Certified bond orders and spin densities of a C₇H₅ radical with two squares in the Hubbard model

The molecule is C₇H₅, with the SMILES [CH2]C1=C2C=CC2=C1. Its seven carbons, numbered in that order, have one π orbital each, and the eight bonds are 1–2–…–7, 2–7 and 3–6. The Hamiltonian is H = −t Σ hᵢⱼ + U Σ nᵢ↑nᵢ↓, where hᵢⱼ = Σσ (c†ᵢσ cⱼσ + h.c.) hops along a bond. Here t = 1 and U = 2, so energies are in units of t.

Consider the lowest state of this finite lattice model with seven π electrons and total spin S = Sᶻ = 1/2, or the equal mixture if there are several. We bound its expectation values of 12 local operators X, such as h₆₇, Sᶻ₁, n₁↑n₁↓ and S₁·S₂. A bond's order is ⟨hᵢⱼ⟩/2.

Bounds are rounded outwards (lower ones down, upper ones up). Ratios and percentages come from the printed numbers.

The Hückel levels are ±2.474, ±1.252, ±0.559 and 0, so seven free electrons leave an open shell, with one in the orbital at 0. Atom by atom, the frontier orbital is (0.58, 0, −0.58, 0, 0.58, 0, 0) at 0. A Lanczos vector of spin 1/2 over 1225 determinants shows that the lowest doublet has ⟨H⟩ ≤ −5.7950, against −5.4010 for the best determinant found, a correlation energy of 0.3940. So that doublet's ⟨X⟩ lies between the least and greatest values over all moments that obey its ceiling on ⟨H⟩, make ⟨A†B⟩ a positive semidefinite matrix, and have ⟨A†Z⟩ = 0 for Z = Σnᵢ − 7 and the total Sᶻ − 1/2 and S⁺. They are also invariant under particle–hole conjugation. A and B run over 1, cᵢσ, nᵢ, nᵢ↑nᵢ↓, cᵢ↑cᵢ↓ and the spins Sᵢ and the families below, together with adjoints, spin-rotated images and i ↔ j.

level | added | moments | ⟨H⟩ ≥ | room under the ceiling | room/correlation energy | seconds for all X
1 | nᵢ↓cᵢ↑ on the 7 atoms | 245 | −6.1427 | 0.3477 | 88% | 1.1
2 | Sᶻᵢcⱼ↑ + S⁻ᵢcⱼ↓ on the 8 bonds | 529 | −5.9284 | 0.1334 | 34% | 3.9
3 | Sᶻᵢcₖ↑ + S⁻ᵢcₖ↓ on the 8 pairs i, k two bonds apart; c†ⱼ↓cᵢ↑cᵢ↓ on the 8 bonds | 1533 | −5.8736 | 0.0786 | 20% | 52
4 | stationarity conditions, ⟨[H, A†B]⟩ = 0, true of any eigenstate, for A and B of the form cᵢ↑ or nᵢ↓cᵢ↑ | 1580 | −5.8678 | 0.0728 | 18% | 66

Each end of each interval on ⟨X⟩ has its own verified certificate.

X | free electrons | level 1 | level 2 | level 3 | level 4 | trial state
h₁₂ | 1.478 | [0.40, 1.86] | [0.76, 1.73] | [0.904, 1.659] | [1.046, 1.537] | 1.361
h₂₃ | 0.943 | [0.04, 1.55] | [0.36, 1.35] | [0.493, 1.256] | [0.635, 1.090] | 0.877
h₂₇ | 0.799 | [0.06, 1.55] | [0.34, 1.29] | [0.435, 1.161] | [0.591, 0.988] | 0.777
h₃₆ | 0.362 | [−0.33, 1.34] | [−0.08, 1.01] | [0.018, 0.860] | [0.183, 0.698] | 0.414
h₆₇ | 1.525 | [0.32, 1.78] | [0.82, 1.68] | [0.975, 1.623] | [1.087, 1.519] | 1.375
h₆₇ − h₃₆ | 1.163 | [−0.73, 1.81] | [0.01, 1.56] | [0.263, 1.448] | [0.484, 1.240] | 0.961
Sᶻ₁ | 0.167 | [−0.24, 0.48] | [−0.13, 0.42] | [−0.032, 0.384] | [0.023, 0.325] | 0.212
Sᶻ₄ | 0.000 | [−0.24, 0.38] | [−0.22, 0.22] | [−0.196, 0.135] | [−0.156, 0.087] | −0.064
n₁↑n₁↓ | 0.222 | [0.00, 0.31] | [0.041, 0.213] | [0.057, 0.192] | [0.081, 0.161] | 0.123
n₂↑n₂↓ | 0.250 | [0.06, 0.34] | [0.111, 0.255] | [0.127, 0.238] | [0.140, 0.211] | 0.184
S₁·S₂ | −0.205 | [−0.68, 0.68] | [−0.50, −0.08] | [−0.459, −0.140] | [−0.407, −0.201] | −0.320
S₃·S₆ | −0.012 | [−0.67, 0.67] | [−0.31, 0.09] | [−0.239, 0.054] | [−0.224, 0.047] | −0.065

Level 2 proves that bond 6–7 has a higher order than 3–6 and that the interaction lowers ⟨n₁↑n₁↓⟩. No level proves that the interaction lowers ⟨S₁·S₂⟩ or that the spin density on atom 4 is negative, as in the trial state. Subtracting level 4's intervals of h₆₇ and h₃₆ would give [0.389, 1.336], 1.25 times as wide as bounding the difference itself. Stationarity narrows the intervals by 8% for S₃·S₆ up to 45% for h₂₇.

A worse trial state raises the ceiling. At level 3 the interval for h₃₆ then grows like this:

ceiling raised by | room | interval | width/√room
0 | 0.0786 | [0.018, 0.860] | 3.0
0.08 | 0.1586 | [−0.151, 1.035] | 3.0
0.2 | 0.2786 | [−0.333, 1.223] | 2.9
1 | 1.0786 | [−0.994, 1.853] | 2.7

From the first row to the third, the width goes as the room to the power 0.49, near the ½ expected if the least energy at fixed ⟨X⟩ is quadratic in ⟨X⟩.